# A lower bound from local energies: 5 electrons in 4 orbitals of OF at 1.45 Å

OF, with its nuclei 1.45 Å apart along z. We keep 5 electrons in 4 atom-centred combinations of ROHF/cc-pVTZ orbitals of the doublet, and freeze the other 12. They are 1 = p(O→F), 2 = sp(F→O), 3 = py(F), 4 = py(O). Only the Coulomb integrals (pp|qq) and the larger exchange integrals (pq|pq) are kept, and the mean field of the others is included in h.

H = Σ h_pq E_pq + ½ Σ (pq|rs) (E_pq E_rs − δ_qr E_ps), where E_pq = a†_p↑ a_q↑ + a†_p↓ a_q↓. It is defined by these rounded integrals, in units of 10 millihartree, with h_pq = h_qp and (pq|rs) = (qp|rs) = (rs|pq). Any others are zero.
h11 = −277, h22 = −353, h33 = −324, h44 = −251, h12 = −31, h34 = −8
(11|11) = 90, (11|22) = 48, (11|33) = 40, (11|44) = 77, (22|22) = 104, (22|33) = 86, (22|44) = 39, (33|33) = 91, (33|44) = 34, (44|44) = 85
(14|14) = 5, (23|23) = 6

Proved bounds are rounded outwards, and the gaps between them come from the printed numbers. Means, estimates and other approximate numbers below are rounded one at a time, so a list of them can miss its exact total in the last digit, and one that shows as zero may just be small. The bounds and gains that are used to compare choices come from unrounded coefficients, so a proof with rounded ones can differ from them. Choices that are combined are tuned again together, so their gains do not simply add.

The aim is to bound the lowest energy E with three up and two down electrons from below, using only a guess at the sizes of the ground state's amplitudes.

## A trial state

For an upper bound use a Gutzwiller state ψ. Start from the determinant with these molecular orbitals, given as unnormalized combinations of orbitals 1 to 4:
two electrons in each of (4, 5, 0, 0) and (0, 0, 5, 1)
one up electron in (0, 0, −1, 5)
Expand it in occupations of the original orbitals, and multiply each term by g_p for every doubly occupied p, with g = (0.7, 0.7, 1, 1).
Let z1 be the number of electrons in orbital 1 minus one, m1 its up electrons minus its down electrons, and so on. Summing exactly over the determinants of ψ gives, after rounding,
⟨z⟩ ≈ (−0.15, 0.15, 0.96, 0.04)
⟨z²⟩ ≈ (0.35, 0.35, 0.96, 0.04)
The off-diagonal elements of h contribute −60.86 to its energy and the rest of H −946.27, both rounded up, so E ≤ −1007.13.

## One square for each pair of determinants

Choose any positive number u_I for each determinant I. If H connects I and J by the element t, take the vector v = u_J |I⟩ ± u_I |J⟩, with the sign of t. The nonnegative operator |t| v v†/(u_I u_J) has that same element, and has |t| u_J/u_I and |t| u_I/u_J on its diagonal. Subtracting one of these for every such pair leaves a diagonal operator, with the values
e_I = H_II − Σ_J |H_IJ| u_J/u_I, summed over J ≠ I.
So E is at least the lowest of these local energies, which is Barta's inequality. The off-diagonal elements of H are the h_pq, for an electron that moves between p and q, and the exchange integrals (pq|pq), for two opposite spins that change places or a pair that moves. Measure the local energies from −968, the lowest H_II, and write a determinant by what each orbital holds.

Taking every u = 1 gives Gershgorin's bound.

The lowest local energies are those of these determinants, and of any with the same sum:
|↑↓2↑⟩: 3 − 2·31 − 8 = −67
|↓↑2↑⟩: 8 − 2·31 − 8 − 5 = −67
|02↑2⟩: 15 − 2·31 − 8 − 5 = −60
So E ≥ −968 − 67 = −1035. The mean local energy, weighted by u², is about 3.00.
That mean is the energy of u itself when the signs are ignored, so no choice of u can give a bound above it.

## Improving the guess

Raising u for a determinant raises its own local energy and lowers its neighbours'. So u should grow where the local energy is lowest. Take u to be a product of factors g^f, like a Jastrow factor, where each f is a simple function of the occupations. These are the families to try:
- each orbital's charge: z1, z2, z3, z4
- Gutzwiller factors: z1², z2², z3², z4²
- each orbital's spin: m1, m2, m3, m4
- spins across the strong hops: m1 m2
- charges across the strong hops: z1 z2
- both ends of a strong hop charged: z1² z2²
- other pairs of charges: z1 z3, z1 z4, z2 z3, z2 z4
- other coupled spins: m1 m4, m2 m3, m3 m4
A family is promising if it accounts for much of the variation in the local energy. So each round shows the share of its variance, weighted by u², that a least-squares fit gains from the family. But the bound depends only on the lowest local energies, so a family helps only if it tells those determinants from their neighbours. The last column is the lowest local energy with that family added, when all the g are tuned to make it highest (computed, not proved). We take the best by that column, for up to four rounds. After each choice we tune the g with a preference for values near 1, round them, and then adjust them in steps of 0.01 to raise the bound. That preference, as well as the rounding, can leave the bound below the value in the table.

## Round 1

| family | share of the variance | lowest local energy |
| --- | --- | --- |
| each orbital's charge | 61% | −62.6 |
| Gutzwiller factors | 23% | −63.6 |
| each orbital's spin | 3% | −63.1 |
| spins across the strong hops | 10% | −63.6 |
| charges across the strong hops | 0% | −63.9 |
| both ends of a strong hop charged | 2% | −63.6 |
| other pairs of charges | 57% | −67.0 |
| other coupled spins | 3% | −67.0 |

Take each orbital's charge. Tuning, rounding and adjusting the g gives
u = 0.63^(z1) · 0.71^(z2) · 2.38^(z3) · 0.94^(z4)

The lowest local energies are those of these determinants, and of any with the same sum, where the ratios are shown rounded:
|↑↓2↑⟩: 3 − 31·1.1270 − 31·0.8873 − 8·0.3950 ≈ −62.60
|↓↑2↑⟩: 8 − 31·1.1270 − 31·0.8873 − 5·1.0000 − 8·0.3950 ≈ −62.60
|02↑2⟩: 15 − 62·0.88732 − 8·2.53191 − 5·0.44919 ≈ −62.52
So E ≥ −968 − 62.61 = −1030.61. The mean local energy, weighted by u², is about −9.98.

## Round 2

| family | share of the variance | lowest local energy |
| --- | --- | --- |
| Gutzwiller factors | 30% | −53.0 |
| each orbital's spin | 17% | −61.1 |
| spins across the strong hops | 29% | −53.6 |
| charges across the strong hops | 1% | −54.1 |
| both ends of a strong hop charged | 1% | −53.6 |
| other pairs of charges | 39% | −60.2 |
| other coupled spins | 1% | −62.6 |

Take Gutzwiller factors. Tuning, rounding and adjusting the g gives
u = 0.54^(z1) · 0.78^(z2) · 1.78^(z3) · 1.33^(z4) · 1.1^(z1²) · 0.69^(z2²) · 1.07^(z3²) · 1.06^(z4²)

The lowest local energies are those of these determinants, and of any with the same sum, where the ratios are shown rounded:
|↑↓2↑⟩: 3 − 31·1.0963 − 31·0.5255 − 8·0.7402 ≈ −53.20
|↓↑2↑⟩: 8 − 31·1.0963 − 31·0.5255 − 8·0.7402 − 5·1.0000 ≈ −53.20
|02↑2⟩: 15 − 62·0.912 − 8·1.351 − 5·0.165 ≈ −53.18
So E ≥ −968 − 53.2 = −1021.2. The mean local energy, weighted by u², is about −5.17.

## Round 3

| family | share of the variance | lowest local energy |
| --- | --- | --- |
| each orbital's spin | 16% | −52.2 |
| spins across the strong hops | 19% | −53.0 |
| charges across the strong hops | 1% | −52.9 |
| both ends of a strong hop charged | 1% | −53.0 |
| other pairs of charges | 29% | −42.2 |
| other coupled spins | 5% | −53.0 |

Take other pairs of charges. Tuning, rounding and adjusting the g gives
u = 0.61^(z1) · 0.86^(z2) · 1.84^(z3) · 1.02^(z4) · 0.83^(z1²) · 0.82^(z2²) · 1.38^(z3²) · 0.72^(z4²) · 1.24^(z1 z3) · 0.95^(z1 z4) · 1.08^(z2 z3) · 1.49^(z2 z4)

The lowest local energies are those of these determinants, and of any with the same sum, where the ratios are shown rounded:
|↑↓2↑⟩: 3 − 31·0.836 − 31·0.554 − 8·0.289 ≈ −42.40
|↓↑2↑⟩: 8 − 31·0.836 − 31·0.554 − 5·1.000 − 8·0.289 ≈ −42.40
|02↑2⟩: 15 − 62·0.6645 − 8·1.9200 − 5·0.1611 ≈ −42.36
So E ≥ −968 − 42.41 = −1010.41. The mean local energy, weighted by u², is about −23.49.

## Round 4

| family | share of the variance | lowest local energy |
| --- | --- | --- |
| each orbital's spin | 38% | −41.0 |
| spins across the strong hops | 45% | −42.2 |
| charges across the strong hops | 0% | −42.2 |
| both ends of a strong hop charged | 1% | −42.2 |
| other coupled spins | 11% | −42.2 |

Take each orbital's spin. Tuning, rounding and adjusting the g gives
u = 0.61^(z1) · 0.94^(z2) · 1.71^(z3) · 1.03^(z4) · 0.72^(z1²) · 0.96^(z2²) · 0.96^(z3²) · 0.59^(z4²) · 1.39^(z1 z3) · 1.11^(z2 z3) · 1.45^(z2 z4) · 0.76^(m1) · 0.73^(m2) · 1.19^(m3) · 1.51^(m4)

The lowest local energies are those of these determinants, and of any with the same sum, where the ratios are shown rounded:
|↑↓2↑⟩: 3 − 31·0.8170 − 31·0.5395 − 8·0.2917 ≈ −41.39
|022↑⟩: 36 − 31·1.2240 − 31·1.1293 − 8·0.5297 ≈ −41.19
|20↑2⟩: 209 − 31·3.3655 − 31·3.1051 − 8·6.2240 ≈ −41.38
So E ≥ −968 − 41.39 = −1009.39. The mean local energy, weighted by u², is about −31.77.

## Where the slack is

The bound is about 2.26 below the upper bound. In ψ the squares account for 1.51 of that, and local energies above the lowest for 0.74. Rounding accounts for the remaining 0.01. A perfect u would give about −1008.14 (computed, not proved), which is the lowest energy if every off-diagonal element of H is made negative. The rest of the way to E is the price of ignoring the signs, which can't all be favourable around every loop of moves.

## Result

So −1009.39 ≤ E ≤ −1007.13 is proved for this Hamiltonian. The window is 2.26 wide (about 23 millihartree). Diagonalizing in floating point gives E ≈ −1008.12, which isn't part of the proof.